Effective mass along ∇y from the ground state's density, in a face-centred orthorhombic lattice with space group Fddd

In the infinite continuum, H = −∇² + (∇²√ρ)/√ρ has ground state √ρ, where

ρ = 1 − 0.5 C₁
C₁ = sin(x + y) sin z + cos(x − y) cos z

The coordinates are the phases of the reciprocal basis vectors, in which ∇² = ∂x² + 0.75∂y² + 1.25∂z². For small k along ∇y the lowest band is φ|k|². Bound φ = m/m*, which is also a mean-field condensate's superfluid fraction at this density.

Bounds are rounded outwards (lower ones down, upper ones up). Percentages come from the printed numbers.

For periodic u, the state √ρ exp(iκ(y + u)) has energy κ²J, where J = ⟨ρ|∇(y + u)|²⟩ is a mean over the cell. The best u is exact to order κ², so φ = min J/0.75. Subdividing the cell proves 0.29 ≤ ρ ≤ 1.71, so φ ≥ 0.29. By Cauchy–Schwarz, any conserved current also gives a lower bound. A uniform one gives φ ≥ 1/⟨1/ρ⟩ ≥ 0.85, and straight streamlines (Leggett) the mean of each line's harmonic mean, φ ≥ 0.86. At fixed y, ρ averages to 1, so no u(y) improves on φ ≤ 1.

Any u has a residual r = ∇·ρ∇(y + u), and correcting it would lower J by exactly ⟨r (−∇·ρ∇)⁻¹ r⟩. Replacing ρ there by its extremes puts the minimum between J − R/0.29 and J − R/1.71, where R = ⟨r (−∇²)⁻¹ r⟩. These four waves are needed, with −∇²f = tf:

wave | t | mean square
f₁ = cos(x + y) sin z + sin(x − y) cos z | 3 | 1/2
f₂ = sin 2x cos 2y | 7 | 1/4
f₃ = cos 2y sin 2z | 8 | 1/4
f₄ = cos 2x sin 2y cos 2z | 12 | 1/8

∇y·∇C₁ = 0.75 f₁. So u = 0 has r = −0.375 f₁ and R = 0.375²×(1/2)/3 ≈ 0.02344, giving 0.892 ≤ φ ≤ 0.982. Next vary u in f₁.

−∇·(C₁∇f₁) = (7/4) f₂ + 2 f₃ − 3 f₄

With coefficient c₁, J = 0.75 + 0.375 c₁ + 1.5 c₁². Near its minimum, u = −0.12 f₁ has J ≈ 0.72660 and
r = −0.015 f₁ − 0.105 f₂ − 0.12 f₃ + 0.18 f₄.
Then R ≈ 0.00122 (37% from f₃, 32% from f₂, 28% from f₄ and the rest from f₁), so 0.9631 ≤ φ ≤ 0.9679. The best u has the symmetry of ∇y·∇ρ, and all such waves up to a cutoff give:

symmetrized waves in u | J/0.75 ≤ | φ ≥ | φ ≤ | width/(1 − φ) | time
1 with t ≤ 3 | 0.9688 | 0.9628 | 0.9678 | 15% | 0.8 ms
3 with t ≤ 8 | 0.9675 | 0.9652 | 0.9671 | 5.7% | 1 ms
7 with t ≤ 12 | 0.96692 | 0.96648 | 0.96684 | 1.1% | 4 ms
16 with t ≤ 24 | 0.966779 | 0.966724 | 0.966770 | 0.14% | 0.8 ms
36 with t ≤ 39 | 0.9667604 | 0.9667567 | 0.9667598 | 0.0093% | 4 ms
80 with t ≤ 69 | 0.96675913 | 0.96675896 | 0.96675910 | 0.00042% | 7 ms

So 1.03438385 ≤ m*/m ≤ 1.03438400. Second order in ρ − 1 gives 1 − 0.02344/0.75, which is provably too high, by about 6.0% of 1 − φ. Along ∇x, φ lies in [0.9555, 0.9556], so that direction is heavier. Along ∇z, φ lies in [0.9442, 0.9443], so that direction is heavier.

Changing the modulation gives:

ρ | second order | certified φ
1 − 0.25 C₁ | 0.9922 | [0.9920, 0.9921]